Testing second-order perturbation theory for a quadratic-plus-quartic potential in three dimensions

(a) A particle in three dimensions has H = −∇² + V with V = r⁴ + 19r²/5 (ħ²/2m = 1). E₀ is its lowest energy with angular momentum ℓ = 3. Let C be the energy through second order in P = r⁴ − r²/5. First order is too high and the second-order term is negative, which suggests E₀ ≥ C. Prove or refute this.
(b) As in (a), with V = r⁴ + 44r²/5.

Bounds are rounded outwards (lower ones down, upper ones up), and in the proof C is rounded towards E₀. Gaps and percentages come from the rounded numbers as printed.

(a) Writing ψ = r³Yf(r), with Y a spherical harmonic, makes f a radial function in 9 dimensions, with ∇²f = f″ + 8f′/r and weight r⁸.

Without P the state is φ = e^(−r²), at energy 18. Averaging over the normalized φ², ⟨rⁿ⁺²⟩/⟨rⁿ⟩ = (n + 9)/4, so ⟨r²⟩ = 9/4, ⟨r⁴⟩ = 99/16, ⟨r⁶⟩ = 1287/64 and ⟨r⁸⟩ = 19305/256. Then the first order is ⟨r⁴ − r²/5⟩ = 99/16 − 9/20 = 459/80. The correction gφ solves −∇²g + 4rg′ = −r⁴ + r²/5 + 459/80, and matching powers gives g = −r⁴/16 − 51r²/160. The second order is
  ⟨g(P − 459/80)⟩ = ⟨−r⁸/16 − 49r⁶/160 + 2703r⁴/6400 + 23409r²/12800⟩ = −19305/4096 − 63063/10240 + 267597/102400 + 210681/51200 = −53037/12800
so C = 18 + 459/80 − 53037/12800 < 19.594.

For real W(r), integrating ‖f′ + Wf‖² by parts gives H = A†A + U, with A = d/dr + W and U = V + div W − W², where div W = W′ + 8W/r (it is enough to treat f that vanish near r = 0). As A†A ≥ 0, E₀ ≥ inf U, and a number lies under U if the difference can be written with no negative term. With W = ar, U = r⁴ + (19/5 − a²)r² + 9a, and inf U is largest near a = 2.68. For W = 5r/2,
  div W = 45/2 and W² = 25r²/4
  U = r⁴ − 49r²/20 + 45/2
  U − 335/16 = r⁴ − 49r²/20 + 25/16 = (r² − 5/4)² + r²/20 ≥ 0
so E₀ ≥ 335/16 > 20.937. That exceeds C, so the claim is true here.

Upper bound. The mean energy of any trial state is at least E₀. The state f = e^(−ar²/2) has ⟨rⁿ⁺²⟩/⟨rⁿ⟩ = (n + 9)/(2a), and kinetic energy 9a/2. So ⟨H⟩ = 9a/2 + 99/(4a²) + 171/(10a), which has a minimum near a = 2.78, and a = 11/4 gives E₀ ≤ 99/8 + 36/11 + 342/55 = 9621/440 < 21.866.

So 20.937 ≤ E₀ ≤ 21.866, a gap of 4.3% of the height above the bottom of the well. Numerically (uncertified) E₀ ≈ 21.8317. On the same scale the lower bound misses it by 4.1%, and the upper by 0.16%. C ≈ 19.5940 lies below the numerical E₀ by 10% of that scale.

(b) Without P the state is φ = e^(−3r²/2), at energy 27. Averaging over the normalized φ², ⟨rⁿ⁺²⟩/⟨rⁿ⟩ = (n + 9)/6, so ⟨r²⟩ = 3/2, ⟨r⁴⟩ = 11/4, ⟨r⁶⟩ = 143/24 and ⟨r⁸⟩ = 715/48. Then the first order is ⟨r⁴ − r²/5⟩ = 11/4 − 3/10 = 49/20. The correction gφ solves −∇²g + 6rg′ = −r⁴ + r²/5 + 49/20, and matching powers gives g = −r⁴/24 − 49r²/360. The second order is
  ⟨g(P − 49/20)⟩ = ⟨−r⁸/24 − 23r⁶/180 + 931r⁴/7200 + 2401r²/7200⟩ = −715/1152 − 3289/4320 + 10241/28800 + 2401/4800 = −5683/10800
so C = 27 + 49/20 − 5683/10800 < 28.924.

With W = kr² + br + a, U = (1 − k²)r⁴ − 2bkr³ + (−2ak − b² + 44/5)r² + (10k − 2ab)r + 9b − a² + 8a/r, and inf U is largest near a = 0.179, b = 2.75 and k = 0.452. For W = 11r²/25 + 69r/25 + 9/50,
  div W = 22r/5 + 621/25 + 36/(25r) and W² = 121r⁴/625 + 1518r³/625 + 972r²/125 + 621r/625 + 81/2500
  U = 504r⁴/625 − 1518r³/625 + 128r²/125 + 2129r/625 + 62019/2500 + 36/(25r)
  r(U − 1161/40) = 504r⁵/625 − 1518r⁴/625 + 128r³/125 + 2129r²/625 − 21087r/5000 + 36/25 = (r − 4/3)²[(504/625)r(r − 1)² + (834/625)(r − 3/4)² + 3033r/80000 + 297/5000] + 423r³/80000 + 157r²/30000 ≥ 0
so E₀ ≥ 1161/40 = 29.025. That exceeds C, so the claim is true here.

Upper bound. The state f = e^(−ar²/2) has ⟨rⁿ⁺²⟩/⟨rⁿ⟩ = (n + 9)/(2a), and kinetic energy 9a/2. So ⟨H⟩ = 9a/2 + 99/(4a²) + 198/(5a), which has a minimum near a = 3.46, and a = 7/2 gives E₀ ≤ 63/4 + 99/49 + 396/35 = 28503/980 < 29.085.

So 29.025 ≤ E₀ ≤ 29.085, a gap of 0.21% of the height above the bottom of the well. Numerically (uncertified) E₀ ≈ 29.0711. On the same scale the lower bound misses it by 0.16%, and the upper by 0.048%. C ≈ 28.9238 lies below the numerical E₀ by 0.51% of that scale.